Searching for the best lower bound from a fixed number of operators: 8 electrons in 7 orbitals of oxirane with its C1–O bond stretched to 1.60 Å

Oxirane (C₂H₄O, SMILES C1CO1, with its heavy atoms numbered from the left), with its C1–O bond stretched from 1.39 to 1.60 Å. Its heavy atoms lie in the xy plane. Bond lengths in Å: C1–H4, C1–H5 1.07. We keep 8 electrons in 7 localized RHF/6-31G* orbitals, and freeze the other 16. Filled in the mean field: 1 = sp(C1) − p(O), 2 = σ(C1–H4), 3 = σ(C1–H5), 4 = pz(O). Empty: 5 = σ*(C1–O), 6 = σ*(C1–H4), 7 = σ*(C1–H5).

Let a_p and b_p remove an up and a down electron from orbital p, and E_pq = a_p†a_q + b_p†b_q. Then H = Σ h_pq E_pq + ½ Σ (pq|rs) (E_pq E_rs − δ_qr E_ps) is defined by these rounded integrals, with h_pq = h_qp and (pq|rs) = (qp|rs) = (rs|pq). Any others are set to zero. That can drop small repulsion integrals, apart from their mean field, which we add to h. With that and the rounding, this H is only a model of the active space. Energies are in millihartree.
h11 = −3615, h22 = −3395, h33 = −3395, h44 = −3471, h55 = −3262, h66 = −2473, h77 = −2473, h12 = −76, h13 = −76, h15 = 42, h16 = −14, h17 = −14, h23 = −137, h24 = −27, h25 = −83, h26 = −361, h27 = −28, h34 = 27, h35 = −83, h36 = −28, h37 = −361, h46 = 29, h47 = −29, h56 = −20, h57 = −20, h67 = 4
(11|11) = 616, (11|22) = 325, (11|33) = 325, (11|44) = 600, (11|55) = 541, (11|66) = 322, (11|77) = 322, (22|22) = 713, (22|33) = 404, (22|44) = 263, (22|55) = 439, (22|66) = 650, (22|77) = 411, (33|33) = 713, (33|44) = 263, (33|55) = 439, (33|66) = 411, (33|77) = 650, (44|44) = 761, (44|55) = 495, (44|66) = 262, (44|77) = 262, (55|55) = 604, (55|66) = 436, (55|77) = 436, (66|66) = 647, (66|77) = 415, (77|77) = 647
(12|12) = 10, (13|13) = 10, (14|14) = 29, (15|15) = 132, (23|23) = 14, (25|25) = 29, (26|26) = 157, (27|27) = 21, (35|35) = 29, (36|36) = 21, (37|37) = 157, (45|45) = 18, (56|56) = 25, (57|57) = 25, (67|67) = 21
(11|12) = 15, (11|13) = 15, (11|15) = −95, (11|25) = 31, (11|26) = 57, (11|35) = 31, (11|37) = 57, (11|46) = −15, (11|47) = 15, (11|56) = 18, (11|57) = 18, (11|67) = −18, (22|15) = 92, (22|16) = 17, (22|23) = 14, (22|24) = −10, (22|35) = −16, (22|36) = 31, (22|37) = 97, (22|46) = 15, (22|57) = −29, (33|15) = 92, (33|17) = 17, (33|23) = 14, (33|25) = −16, (33|26) = 97, (33|27) = 31, (33|34) = 10, (33|47) = −15, (33|56) = −29, (44|15) = −150, (44|16) = −10, (44|17) = −10, (44|25) = 27, (44|26) = 33, (44|27) = −11, (44|35) = 27, (44|36) = −11, (44|37) = 33, (44|46) = −28, (44|47) = 28, (44|56) = 16, (44|57) = 16, (44|67) = −16, (55|12) = 14, (55|13) = 14, (55|25) = 23, (55|26) = 103, (55|35) = 23, (55|37) = 103, (55|67) = −23, (66|15) = 90, (66|16) = 15, (66|26) = −11, (66|36) = 23, (66|37) = 101, (66|46) = 15, (66|57) = −22, (77|15) = 90, (77|17) = 15, (77|26) = 101, (77|27) = 23, (77|37) = −11, (77|47) = −15, (77|56) = −22
(12|25) = 16, (12|56) = 12, (13|35) = 16, (13|57) = 12, (14|45) = −16, (15|16) = 10, (15|17) = 10, (15|26) = 33, (15|37) = 33, (15|46) = 13, (15|47) = −13, (16|25) = 11, (16|56) = 12, (17|35) = 11, (17|57) = 12, (23|26) = 11, (23|27) = 14, (23|36) = 14, (23|37) = 11, (23|67) = 12, (25|27) = −10, (25|35) = 11, (25|56) = 23, (26|37) = 40, (26|67) = −10, (27|36) = 12, (27|67) = 17, (35|36) = −10, (35|57) = 23, (36|67) = 17, (37|67) = −10

E₀ is the lowest energy of this finite-basis H for 8 electrons with total spin 0. ⟨H⟩ is linear in the moments γ_pq = ⟨E_pq⟩ and Γ(pq|rs) = ⟨E_pq E_rs⟩ − δ_qr γ_ps, the spin-free one- and two-electron reduced density matrices (RDMs). As H is real, we can take the state to be real, with γ_pq = γ_qp and Γ(pq|rs) = Γ(rs|pq) = Γ(qp|sr). Minimizing ⟨H⟩ over all values of the moments that meet a chosen set of necessary conditions is a semidefinite program, and gives a lower bound (the variational 2-RDM method, or bootstrap).

Our operators are the excitations E_pq, the triplet excitations M_pq = √6 b_p†a_q, the singlet pairs S_pq = b_q a_p + b_p a_q, the triplet pairs T_pq = √6 a_q a_p, the hole pairs S† and T†, and c_p = √2 a_p and c†. The square roots only clear fractions. Averaging a state over all directions of its spin leaves γ and Γ unchanged, so we always do so, for trial states too. Then γ and Γ determine the averages of our operators' products. Normal ordering gives
⟨E_pq†E_rs⟩ = δ_pr γ_qs + Γ(qp|rs)
⟨M_pq†M_rs⟩ = 3δ_pr γ_qs − Γ(qp|rs) − 2Γ(qs|rp)
⟨S_pq†S_rs⟩ = Γ(pr|qs) + Γ(ps|qr)

The N-representability conditions that we impose are:
- Sum rules, two for the number of electrons and one for the total spin: Σ γ_pp = 8, Σ_r Γ(pq|rr) = 7γ_pq and Σ_r Γ(pr|rq) = −2γ_pq.
- Box bounds: 0 ≤ γ_pp ≤ 2, 0 ≤ Γ(pp|qq) ≤ 4, and any other γ is within ±1 and Γ within ±2.
- ⟨A†A⟩ ≥ 0 for each single operator A above.
- The square O†O has ⟨O†O⟩ ≥ 0 for every real combination O of the operators in a chosen basis, so that their moment matrix ⟨A†B⟩ is positive semidefinite. It has a block for each type of operator, and the constant 1 counts as type E. Complete blocks give the P (S, T), Q (S†, T†) and G (E, M) conditions.

This H is small enough to diagonalize, so we do that first. To make a trial state, we take the main kets of the exact lowest state, and optimize and round their amplitudes. This trial state, which we don't normalize, gives an upper bound. In its kets, pq creates the singlet pair a_p†b_q† + a_q†b_p†, and pp creates a_p†b_p†.
ψ = 200|11 22 33 44⟩ − 23|22 33 44 55⟩ − 17|11 22 44 77⟩ − 17|11 33 44 66⟩ − 4|11 26 37 44⟩ + 4|15 22 33 44⟩ − 3|11 22 33 55⟩ − 3|11 22 44 55⟩ − 3|11 33 44 55⟩ − 2|11 22 44 66⟩ − 2|11 27 36 44⟩ + 2|11 44 66 77⟩ + 2|12 33 44 56⟩ + 2|13 22 44 57⟩ − 2|22 33 44 56⟩ − 2|22 33 44 57⟩ + 2|22 44 55 77⟩ + 2|33 44 55 66⟩ + |11 22 44 56⟩ − |11 23 44 66⟩ + |11 33 44 57⟩ − |11 33 44 77⟩ − |15 22 33 46⟩ + |15 22 33 47⟩ − |15 22 37 44⟩ − |15 26 33 44⟩
Its energy is U ≈ −16405.045, and its correlation energy, counted from its first ket, is 50. The orbitals hold 1.97, 1.98, 1.98, 2.00, 0.03, 0.02 and 0.02 electrons. By the gap we mean U minus the lower bound, and by a gain or loss a rise or fall of the lower bound. We also solve with complete blocks beforehand, and use that bound and E₀ to judge our progress and decide when to stop.

We start with the operators that come nearest to annihilating ψ, those whose ⟨A†A⟩ in ψ is under 0.5 times its average over all states with this number and spin:
Block E: all but the constant, E11, E22, E33, E44, E51, E52, E53, E54, E61, E62, E63, E64, E71, E72, E73 and E74
Block M: all but M51, M52, M53, M54, M61, M62, M63, M64, M71, M72, M73 and M74
Block S: all but S11, S12, S13, S14, S22, S23, S24, S33, S34 and S44
Block S†: all but S55†, S56†, S57†, S66†, S67† and S77†
Block T: all but T12, T13, T14, T23, T24 and T34
Block T†: all but T56†, T57† and T67†
Block c: c5, c6, c7
Block c†: c1†, c2†, c3†, c4†
The bound is then −18369.

We may add 8 operators, and want the smallest gap. We first choose them greedily. At each step we look for single operators or small groups that would rule out the current minimizer, and shortlist them, mainly by cheap estimates that use ψ. We try each candidate by solving again, and keep the one that raises the bound most per operator. Those that we show or work through are picked afterwards: the winner, and a sample that favours large gains and violations. Choices are made before rounding, and ties or very near ties are broken arbitrarily. Gains, losses and computed bounds follow from the rounded gaps, so a very small gain or loss shows as zero. Moments, matrix entries, weights and other diagnostics are each rounded from unrounded values, so they can disagree in the last digits, or show as zero when small. Numbers are computed in floating point unless they are called proved. Proved bounds are rounded outwards, and the windows between them come from the printed numbers, as do percentages. By the minimizer we mean the optimal moments, taken near their analytic centre if they aren't unique.

The dual solution is a certificate: it writes ⟨H⟩ as the bound plus nonnegative terms, such as weighted squares. A term's slack is its value in ψ, so the slacks add up to the gap and show where the bound, or ψ, falls short. In a tight certificate, an operator's square can therefore have a large weight only if the operator nearly annihilates ψ. A certificate's split into squares isn't unique, so squares that we quote in different places can come from different splits.

Step 1. The gap is 1964. We try 31 candidates, and show 8.
Slack in each block or other part of the certificate, leaving out any that rounds to zero: box bounds 1919, single operators 12, E 6, M 8, S 5, S† 10, T 1, T† 3.
(a) The minimizer has Γ(15|15) = −2 (−0.23 in ψ; coefficient 132 in ⟨H⟩, counting every term with this moment), Γ(11|11) = 2 and Γ(55|55) = 0. For O = S55 + 0.6 S11,
⟨O†O⟩ = 2Γ(55|55) + 0.72Γ(11|11) + 2.4Γ(15|15) = 0.00 + 1.44 − 4.80 = −3.36, against 0.93 in ψ.
Adding S11 would constrain Γ(15|15), Γ(15|16) and Γ(15|17), whose box-bound terms have slack 234 + 40 + 40 = 314. It gains 322.
(b) The minimizer has Γ(26|26) = −2 (−0.17 in ψ; coefficient 157 in ⟨H⟩) and Γ(16|25) = −2 (−0.01 in ψ; coefficient 22 in ⟨H⟩). For A = M15, B = M26 and C = M62,
⟨A†A⟩ = 3γ55 − 2Γ(11|55) − Γ(15|51) = 0
⟨A†B⟩ = −2Γ(12|65) − Γ(15|62) = 0, ⟨B†B⟩ = 3γ66 − 2Γ(22|66) − Γ(26|62) = 0
⟨A†C⟩ = −Γ(15|26) − 2Γ(16|25) = 6, ⟨B†C⟩ = −3Γ(26|26) = 6, ⟨C†C⟩ = 3γ22 − 2Γ(22|66) − Γ(26|62) = 6
So O = A + B − C has ⟨O†O⟩ = −18, against 5.0 in ψ.
Adding M62 would constrain Γ(26|26), Γ(26|37), Γ(15|26), Γ(27|36) and Γ(16|25), whose box-bound terms have slack 288 + 155 + 129 + 48 + 44 = 664. It gains 441.
(c) The minimizer has Γ(15|16) = −2 (−0.02 in ψ; coefficient 20 in ⟨H⟩), γ11 = 2, γ55 = 0, γ56 = 0, γ66 = 0, Γ(15|51) = 0, Γ(15|61) = 0 and Γ(16|61) = 0. For O = E15 + E16 + E51,
⟨O†O⟩ = [γ55 + Γ(15|51)] + [γ66 + Γ(16|61)] + [γ11 + Γ(15|51)] + 2[γ56 + Γ(15|61)] + 2Γ(15|15) + 2Γ(15|16) = 0.00 + 0.00 + 2.00 + 0.00 − 4.00 − 4.00 = −6.00, against 1.5 in ψ.
Adding E51 would constrain Γ(15|15), Γ(15|26), Γ(15|37), Γ(15|46) and 3 more, whose box-bound terms have slack 234 + 129 + 129 + 51 + 131 = 674. It gains 680.
Gains from other candidates: E11, E62 and E73 → 1001; E62 → 580; M51 → 463; M52 → 300; S55† → 448.
We keep E51, which moves an electron from sp(C1) − p(O) to σ*(C1–O).

Step 2. The gap is 1284. We try 30 candidates, and show 10.
Terms with most slack, taking at most one from each block: 157(2 + Γ(26|26)) has 288; 157(2 + Γ(37|37)) has 288; 80(2 + Γ(26|37)) has 155.
(a) The minimizer has Γ(26|26) = −2 (−0.17 in ψ; coefficient 157 in ⟨H⟩) and Γ(27|36) = −2 (0.00 in ψ; coefficient 24 in ⟨H⟩). For A = M26, B = M37 and C = M62,
⟨A†A⟩ = 3γ66 − 2Γ(22|66) − Γ(26|62) = 0.01
⟨A†B⟩ = −2Γ(23|76) − Γ(26|73) = 0.00, ⟨B†B⟩ = 3γ77 − 2Γ(33|77) − Γ(37|73) = 0.01
⟨A†C⟩ = −3Γ(26|26) = 6, ⟨B†C⟩ = −Γ(26|37) − 2Γ(27|36) = 6, ⟨C†C⟩ = 3γ22 − 2Γ(22|66) − Γ(26|62) = 5.98
So O = A + B − C has ⟨O†O⟩ = −18, against 4.9 in ψ.
Adding M62 would constrain Γ(26|26), Γ(26|37), Γ(27|36), Γ(16|25) and 3 more, whose box-bound terms have slack 288 + 155 + 48 + 44 + 6 = 541. It gains 396.
(b) The minimizer has Γ(17|35) = −2 (−0.01 in ψ; coefficient 22 in ⟨H⟩), Γ(11|33) = 3.88, Γ(13|31) = −1.94, Γ(15|37) = −0.10, Γ(55|77) = 0.00 and Γ(57|75) = 0.00. For O = S57 + 0.6 S13,
⟨O†O⟩ = [Γ(55|77) + Γ(57|75)] + 0.36[Γ(11|33) + Γ(13|31)] + 1.2[Γ(15|37) + Γ(17|35)] = 0.00 + 0.70 − 2.52 = −1.82, against 0.65 in ψ.
Adding S13 would constrain Γ(17|35) and Γ(11|37), whose box-bound terms have slack 44 + 2 = 46. It gains 47.
(c) The minimizer has Γ(26|37) = −2 (−0.06 in ψ; coefficient 80 in ⟨H⟩), Γ(26|26) = −2 (−0.17 in ψ; coefficient 157 in ⟨H⟩), γ22 = 1.99, γ66 = 0.01, γ77 = 0.01, Γ(26|62) = 0.00, Γ(26|73) = 0.01 and Γ(37|73) = 0.00. For O = E26 + E37 + E62,
⟨O†O⟩ = [γ66 + Γ(26|62)] + [γ77 + Γ(37|73)] + [γ22 + Γ(26|62)] + 2Γ(26|73) + 2Γ(26|26) + 2Γ(26|37) = 0.01 + 0.01 + 1.99 + 0.02 − 4.00 − 4.00 = −5.97, against 1.6 in ψ.
Adding E62 would constrain Γ(26|26) and Γ(26|37), whose box-bound terms have slack 288 + 155 = 443. It gains 446.
Gains from other candidates: E72 → 134; E73 → 446; M63 → 250; M72 → 250; M73 → 396; S22 → 425; S33 → 425.
We keep E62, which moves an electron from σ(C1–H4) to σ*(C1–H4). The new certificate has E62 in the square of E26 + 0.51 E37 + 0.22 E62 + 0.17 E15 + …, with weight 359, and its cross terms with E62 supply all of the coefficient 157 of Γ(26|26) in ⟨H⟩.

In tables, O combines the new operators, and perhaps some already in the basis, so that its square has a negative average at the minimizer.

Steps 3 to 8, showing only what we keep:
step | gap | add | O | ⟨O†O⟩ | in ψ | gain
3 | 838 | S33 | S33 + S66 + S77 | −12 | 3.3 | 411
4 | 427 | E52 | E27 − E35 − E52 | −6.1 | 1.9 | 174
5 | 253.3 | M73 | M15 + M26 − 0.9 M73 | −10 | 4.8 | 89.0
6 | 164.3 | S55† | S44† + 0.6 S55† | −3.5 | 1.3 | 59.5
7 | 104.8 | S22 | S77 + 0.6 S22 | −3.3 | 1.4 | 50.7
8 | 54.1 | E73 | E26 + 0.9 E37 + 0.3 E62 + 0.3 E73 | −0.12 | 0.15 | 13.2

With 8 operators added, the bound is −16445.9 and the gap is 40.9.

Later choices can make earlier ones redundant, so we next try swaps. We take out each of the added operators in turn, try up to 20 likely others in its place, and list the best of them. For up to seven rounds we make the best swap, unless it gains very little. After the first round, a table may show only the best swap and a random sample of the others.

Swap 1. The gap is 40.9.
Terms with most slack: the square of M37 + 0.63 M26 + 0.61 M15 + 0.46 M11 + … with weight 36 has 8; the square of E15 + 0.72 E26 + 0.51 E37 + 0.5 E46 + … with weight 88 has 6; the square of S33† + 0.73 S22† + 0.43 S11† + 0.38 S23† + … with weight 54 has 3.7.
The off-diagonal moments that lower the minimizer's energy most, relative to ψ, are Γ(15|44) = 0.17 (0.07 in ψ; coefficient −300 in ⟨H⟩), Γ(26|26) = −0.28 (−0.17 in ψ; coefficient 157 in ⟨H⟩) and Γ(22|37) = −0.08 (0.00 in ψ; coefficient 194 in ⟨H⟩).
take out | gap without it | put in | gap then
E51 | 238.1 | M51 | 151.3
E52 | 84.5 | M51 | 37.6
E62 | 62.1 | S66† | 49.6
E73 | 54.1 | S77† | 46.5
M73 | 125.3 | S23 | 79.9
S22 | 93.2 | S77† | 48.1
S33 | 127.3 | M63 | 49.2
S55† | 96.9 | M54 | 63.8
Without E52, the minimizer has Γ(16|25) = −2 (−0.01 in ψ; coefficient 22 in ⟨H⟩), γ11 = 1.94, γ66 = 0.05, Γ(11|55) = 0.04, Γ(15|26) = −0.09, Γ(15|51) = −0.02, Γ(22|66) = 0.01 and Γ(26|62) = 0.00. For O = M26 − 0.5 M51,
⟨O†O⟩ = [3γ66 − 2Γ(22|66) − Γ(26|62)] + 0.25[3γ11 − 2Γ(11|55) − Γ(15|51)] + [Γ(15|26) + 2Γ(16|25)] = 0.13 + 1.44 − 4.09 = −2.52, against 1.5 in ψ.
We swap E52 for M51.

Swap 2. The gap is 37.6.
take out | gap without it | put in | gap then
E51 | 152.1 | M54 | 65.8
E62 | 56.7 | S66† | 44.0
E73 | 52.2 | S77† | 43.5
M51 | 84.5 | M62 | 38.8
M73 | 88.4 | M62 | 37.6
S22 | 128.5 | M72 | 50.2
S33 | 123.8 | M63 | 46.5
S55† | 128.2 | M52 | 83.7
These swaps would gain very little, if anything, so we stop.

A greedy search favours the blocks that it has already opened. So for each block that lacks more than 7 operators at the start, we also try filling it first, and using the others only once it stops gaining. In both stages we undo any last steps that gain little per operator. These are the operators picked, with the gap after each:
Block E first: E51 → 1284; E62 → 838; E73 → 550; E52 → 377; E53 → 244.2; E63 → 159.7; E72 → 119.4; E54 → 85.8.
Block M first: M51 → 1501; M62 → 1138; M73 → 851; M52 → 626; M53 → 443; M63 → 305; M54 → 178.2; M72 → 127.2.
Block S first: S22 → 1525; S33 → 1094; S11 → 793; S23 → 656; S12 → 571; S13 → 485; S44 → 446; E51 → 168.0.
We also try a beam search, with a tighter shortlist. It extends each basis by only its most promising candidates, and keeps the best four such bases of each size, counting those with equal gaps as one. It ends with the same operators as the greedy search.

We can also work downwards, by completing blocks and then repeatedly dropping the new operators that the certificate needs least, until few enough are left:
blocks completed | new operators | gap with them all | left after pruning | gap
all | 61 | 6.73 | 1, E22, E33, E51, E73, M73, S55†, S66† | 202.7
We also try completing block E, block M or block S, but even that doesn't beat the greedy choice, so we don't prune them.

The best choice that we kept is E51, E62, E73, M51, M73, S22, S33 and S55†, with a gap of 37.6 against the greedy 40.9. It has 7 operators in common with the greedy choice.

Completing every block, which gives all of P, Q and G, would leave a gap of 6.73. Adding the T1 and T2 conditions as well, ⟨O†O + OO†⟩ ≥ 0 for every cubic O, would leave 1.196.

The sum-of-squares certificate for the conditions that we chose, rounded to rational numbers and verified in exact arithmetic, proves E₀ ≥ −16442.7. These are some of its main squares:
weight | operator | slack
212 | E26 + 0.27 E37 + 0.25 E15 + 0.17 E62 + … | 2.7
176 | E37 + 0.18 E15 − 0.17 E47 − 0.17 E36 + … | 1.3
131 | S66 − 0.22 S57 + 0.17 S22 + 0.11 S77 + … | 3.5
113 | S11† − 0.77 S15† − 0.14 S16† − 0.12 S17† + … | 0.4
99 | S77 − 0.63 S37 − 0.22 S56 + 0.14 S33 + … | 1.6
33 | M37 + 0.74 M26 − 0.51 M77 + 0.21 M11 + … | 4.5
To see why E26 and E62 go together, note that E26|11 33 44 66⟩ = E62|11 22 33 44⟩. These kets have amplitudes −17 and 200 in ψ, so they cancel in E26 + 0.085 E62. Its square averages to 0.0026 in ψ, against 0.017 for E26 alone.
Since E37 takes an electron from the nearly empty σ*(C1–H5), it nearly annihilates ψ, and its square averages to only 0.017 there.
Note that S66|11 33 44 66⟩ = S22|11 22 33 44⟩. These kets have amplitudes −17 and 200 in ψ, so they cancel in S66 + 0.085 S22. Its square averages to 0.00069 in ψ, against 0.029 for S66 alone.

With the trial state, we have proved −16442.7 ≤ E₀ ≤ −16405.0, a window of 37.7, or 75% of ψ's correlation energy. Our earlier diagonalization gave E₀ ≈ −16406.2, so the lower bound is off by 36.5 and the upper by 1.2.